Proving Temple's hypothesis for ¹A′, ³A′ and ³A″ in BHeH⁶⁺ (isosceles triangle with apex angle 90°, R = 1 bohr)

Two electrons move in the continuum around fixed nuclei: He and H are each a distance R from B, at an angle of 90°, where R = 1. In atomic units Ĥ = h₁ + h₂ + 1/r₁₂, with h = −∇²/2 − 2/r_He − 5/r_B − 1/r_H. Energies omit the nuclear repulsion, 5/1 + 10/1 + 2/1.414 ≈ 16.414. The point group is Cs, with He at (0.76, 0, 0), B at (−0.23, −0.16, 0) and H at (−0.39, 0.82, 0). In each of the sectors ¹A′ (totally symmetric), ³A′ and ³A″ (transforming like z), the levels are E₀ ≤ E₁ ≤ …, with each multiplet counted once. How much repulsion must a bound on E₁ keep for Temple's inequality to bound E₀?

Bounds are rounded outwards (lower ones and ρ down, upper ones up). Gaps and widths come from the printed numbers, and the gaps are rounded up.

For a normalized ψ of K symmetrized correlated Gaussians, λ = ⟨Ĥ⟩ is an upper bound and r = (Ĥ − λ)ψ is the residual. If λ < ρ ≤ E₁, then (Ĥ − E₀)(Ĥ − ρ) ≥ 0, which gives Temple's E₀ ≥ λ − ‖r‖²/(ρ − λ). Even with half its kinetic energy, h is certified to stay above −30. So with T the electrons' kinetic energy and any s > 0, Ĥ + c ≥ (T + s)/2 for c = 60 + s/2. Dividing the product by Ĥ + c discounts the residual's short wavelengths, and gives the weighted bound E₀ ≥ λ − μ(ρ + c)/(ρ − λ) for a certified μ ≥ 2⟨r|(T + s)⁻¹|r⟩. Both norms are rounded up far enough to cover the rounding of λ.

The states of h below −1.51 are counted by the eigenvalues above 1 of its Birman–Schwinger kernel. Expanding that in 1950 Sturmians, with a bound on the rest, shows that eigenvalue number 31 is at most 0.96, so there are only 30: 20×a′ + 10×a″. Gaussian orbitals |i⟩ approximate those, and 6×a′ + 2×a″ more, marked °, allow for correlation. Bounds on their residuals prove h ≥ Σ eᵢ|i⟩⟨i| − 1.51(1 − P), where P projects on all 38. These are the main ones used below, with their radius about the centre of charge, their mean inverse distance from each kind of centre (which shows where they sit) and their e:

orbital | √⟨r²⟩ | ⟨1/r_He⟩ | ⟨1/r_B⟩ | ⟨1/r_H⟩ | e
1a′ | 0.436 | 1.02 | 4.99 | 1.01 | −15.536
2a′ | 0.853 | 2.27 | 1.34 | 0.82 | −7.447
3a′ | 0.948 | 0.89 | 1.35 | 1.61 | −6.196
1a″ | 0.959 | 0.92 | 1.38 | 0.86 | −5.666
4a′ | 1.2 | 0.70 | 1.38 | 0.74 | −5.143
5a′ | 1.3 | 1.23 | 1.07 | 0.83 | −4.008
2a″ | 1.5 | 0.86 | 0.81 | 0.64 | −3.393
7a′ | 1.6 | 0.77 | 0.83 | 0.86 | −3.385
8a′ | 1.7 | 0.78 | 0.73 | 0.60 | −3.240
3a″ | 1.6 | 0.65 | 0.76 | 0.78 | −3.212
9a′ | 2.0 | 0.55 | 0.70 | 0.71 | −2.978
4a″ | 2.1 | 0.54 | 0.69 | 0.53 | −2.837
8a″ | 2.9 | 0.47 | 0.46 | 0.40 | −1.921
19a′ | 3.5 | 0.35 | 0.42 | 0.42 | −1.749
11a″° | 1.6 | 1.18 | 1.31 | 0.74 | −0.440
24a′° | 1.5 | 1.31 | 2.43 | 0.92 | −0.235
25a′° | 1.6 | 1.92 | 1.82 | 0.79 | −0.130

Without repulsion a configuration has its bare energy, the sum of its e. A state with an electron outside P is only known to lie above −15.536 − 1.51 = −17.046, a ceiling on every bound from these orbitals. Bazley's projection restores part of the repulsion: by Cauchy–Schwarz, 1/r₁₂ is at least the operator that is (Q r₁₂ Q)⁻¹ on a set Q of configurations and 0 elsewhere, so that replacement lowers every level. A bound is set either by an eigenvalue of the matrix inside Q or by something left outside. Q starts from the lowest two configurations. Each later step adds the lowest one outside if that holds the bound down, and otherwise the one that gains most at that step. The first few give a certificate: with their bare energies D on a diagonal and a rounded matrix M ≥ Q r₁₂ Q, completing squares in D + M⁻¹ − x leaves as many negative ones as there are eigenvalues below x. That is done with the exact M⁻¹ and shown rounded, without terms under 0.0005, and rounding M and x can leave it a little below the table's row for the same configurations. The conclusions use each table's last row, and not these short certificates. Each table also shows how far below λ the two bounds on E₀ fall with that ρ, rounded up.

¹A′ has 26·27/2 (a′⊗a′) + 12·13/2 (a″⊗a″) = 429 configurations. With K = 128 (11 s), λ = −28.0888447, ‖r‖² = 3.31, s = 20, c = 70 and μ = 1.29×10⁻⁵.

added to Q | its bare energy | ρ set by | ρ | ρ − λ | Temple gap | weighted gap
nothing |  | 1a′ 2a′ | −22.983 | 5.1058447 | 0.649 | 0.0001188
(1a′)² | −15.536 − 15.536 = −31.072 | 1a′ 2a′ | −22.983 | 5.1058447 | 0.649 | 0.0001188
1a′ 2a′ | −15.536 − 7.447 = −22.983 | Q's matrix | −21.929 | 6.1598447 | 0.538 | 0.0001007
1a′ 5a′ | −15.536 − 4.008 = −19.544 | Q's matrix | −21.910 | 6.1788447 | 0.536 | 0.0001005
1a′ 7a′ | −15.536 − 3.385 = −18.921 | Q's matrix | −21.892 | 6.1968447 | 0.535 | 0.0001002
1a′ 24a′° | −15.536 − 0.235 = −15.771 | Q's matrix | −21.883 | 6.2058447 | 0.534 | 0.0001001
1a′ 8a′ | −15.536 − 3.240 = −18.776 | Q's matrix | −21.875 | 6.2138447 | 0.533 | 0.0001000
all 429 |  | Q's matrix | −21.759 | 6.3298447 | 0.523 | 0.0000984

Dropping the repulsion already gives ρ > λ. For the first three, with x = −21.912:

rows of M | rows of M⁻¹, to four decimals | diagonal of D + M⁻¹ − x
0.440  −0.089  −0.021 | 2.3213  0.2239  0.0693 | −6.8387
−0.089  0.974  −0.165 | 0.2239  1.0720  0.1469 | 0.0010
−0.021  −0.165  1.236 | 0.0693  0.1469  0.8299 | 3.1979

The quadratic form is about −6.839(v₁ − 0.033v₂ − 0.010v₃)² + 3.199(v₃ + 0.047v₂)² + 0.0014v₂². Outside Q nothing is below 1a′ 3a′ at −21.732, so E₁ ≥ −21.912, against the table's −21.910.

³A′ has 26·25/2 (a′⊗a′) + 12·11/2 (a″⊗a″) = 391 configurations. With K = 256 (40 s), λ = −21.869678, ‖r‖² = 2.29, s = 20, c = 70 and μ = 2.17×10⁻⁵.

added to Q | its bare energy | ρ set by | ρ | ρ − λ | Temple gap | weighted gap
nothing |  | 1a′ 3a′ | −21.732 | 0.137678 | 16.7 | 0.007608
1a′ 2a′ | −15.536 − 7.447 = −22.983 | 1a′ 3a′ | −21.732 | 0.137678 | 16.7 | 0.007608
1a′ 3a′ | −15.536 − 6.196 = −21.732 | Q's matrix | −20.724 | 1.145678 | 2.00 | 0.000934
1a′ 9a′ | −15.536 − 2.978 = −18.514 | Q's matrix | −20.701 | 1.168678 | 1.96 | 0.000916
3a′ 4a′ | −6.196 − 5.143 = −11.339 | Q's matrix | −20.694 | 1.175678 | 1.95 | 0.000911
1a′ 19a′ | −15.536 − 1.749 = −17.285 | Q's matrix | −20.688 | 1.181678 | 1.94 | 0.000906
1a′ 25a′° | −15.536 − 0.130 = −15.666 | Q's matrix | −20.680 | 1.189678 | 1.93 | 0.000900
all 391 |  | Q's matrix | −20.610 | 1.259678 | 1.82 | 0.000851

Dropping the repulsion already gives ρ > λ. For the first three, with x = −20.703:

rows of M | rows of M⁻¹, to four decimals | diagonal of D + M⁻¹ − x
1.025  −0.001  −0.013 | 0.9757  0.0026  0.0070 | −1.3043
−0.001  0.993  −0.228 | 0.0026  1.0357  0.1246 | 0.0067
−0.013  −0.228  1.895 | 0.0070  0.1246  0.5427 | 2.7317

The quadratic form is about 2.732(v₃ + 0.003v₁ + 0.046v₂)² − 1.304(v₁ − 0.002v₂)² + 0.0010v₂². Outside Q nothing is below 1a′ 4a′ at −20.679, so E₁ ≥ −20.703, against the table's −20.701.

³A″ has 26·12 (a′⊗a″) = 312 configurations. With K = 256 (63 s), λ = −20.015579, ‖r‖² = 2.90, s = 20, c = 70 and μ = 3.28×10⁻⁵.

added to Q | its bare energy | ρ set by | ρ | ρ − λ | Temple gap | weighted gap
nothing |  | 1a′ 2a″ | −18.929 | 1.086579 | 2.67 | 0.001542
1a′ 1a″ | −15.536 − 5.666 = −21.202 | 1a′ 2a″ | −18.929 | 1.086579 | 2.67 | 0.001542
1a′ 2a″ | −15.536 − 3.393 = −18.929 | 1a′ 3a″ | −18.748 | 1.267579 | 2.29 | 0.001327
1a′ 3a″ | −15.536 − 3.212 = −18.748 | 1a′ 4a″ | −18.373 | 1.642579 | 1.77 | 0.001031
1a′ 4a″ | −15.536 − 2.837 = −18.373 | Q's matrix | −18.256 | 1.759579 | 1.65 | 0.000965
1a′ 8a″ | −15.536 − 1.921 = −17.457 | Q's matrix | −18.240 | 1.775579 | 1.64 | 0.000957
1a′ 11a″° | −15.536 − 0.440 = −15.976 | Q's matrix | −18.223 | 1.792579 | 1.62 | 0.000948
all 312 |  | Q's matrix | −18.197 | 1.818579 | 1.60 | 0.000935

Dropping the repulsion already gives ρ > λ. For the first three, with x = −18.257:

rows of M | rows of M⁻¹, to four decimals | diagonal of D + M⁻¹ − x
0.973  −0.123  −0.073 | 1.0421  0.0846  0.0481 | −1.9029
−0.123  1.509  0.012 | 0.0846  0.6696  −0.0012 | −0.0024
−0.073  0.012  1.559 | 0.0481  −0.0012  0.6437 | 0.1527

The quadratic form is about −1.903(v₁ − 0.044v₂ − 0.025v₃)² + 0.154(v₃ + 0.006v₂)² + 0.0013v₂². Outside Q nothing is below 1a′ 4a″ at −18.373, so E₁ ≥ −18.373.

Below, E₀ is enclosed by λ and the smallest gap. Separate Ritz calculations bound E₁ from above. The width of E₀'s enclosure is given relative to the ionization energy (the ion's ground energy, from a separate trial function, less this level's upper bound: −15.521 + 28.088 = 12.567 for ¹A′, −15.521 + 21.869 = 6.348 for ³A′, −15.521 + 20.015 = 4.494 for ³A″).

sector | leading configurations of E₀ → E₁ (uncertified) | E₀ | width | E₁ | E₁ − E₀
¹A′ | (1a′)² (98%) → 1a′ 2a′ (97%) | [−28.0889431, −28.0888447] | 0.00078% | [−21.759, −21.674] | [6.329, 6.415]
³A′ | 1a′ 2a′ (99%) → 1a′ 3a′ (98%) | [−21.870529, −21.869678] | 0.013% | [−20.61, −20.566] | [1.259, 1.305]
³A″ | 1a′ 1a″ (98%) → 1a′ 2a″ (96%) | [−20.016514, −20.015579] | 0.021% | [−18.197, −18.156] | [1.818, 1.861]

The second Ritz value of ψ's Gaussians, −21.626 in ¹A′, −20.510 in ³A′ and −18.126 in ³A″, is above E₁ and would be a false ρ. The lowest triplet is ³A′, as the same methods give ³A″ ≥ −20.016514.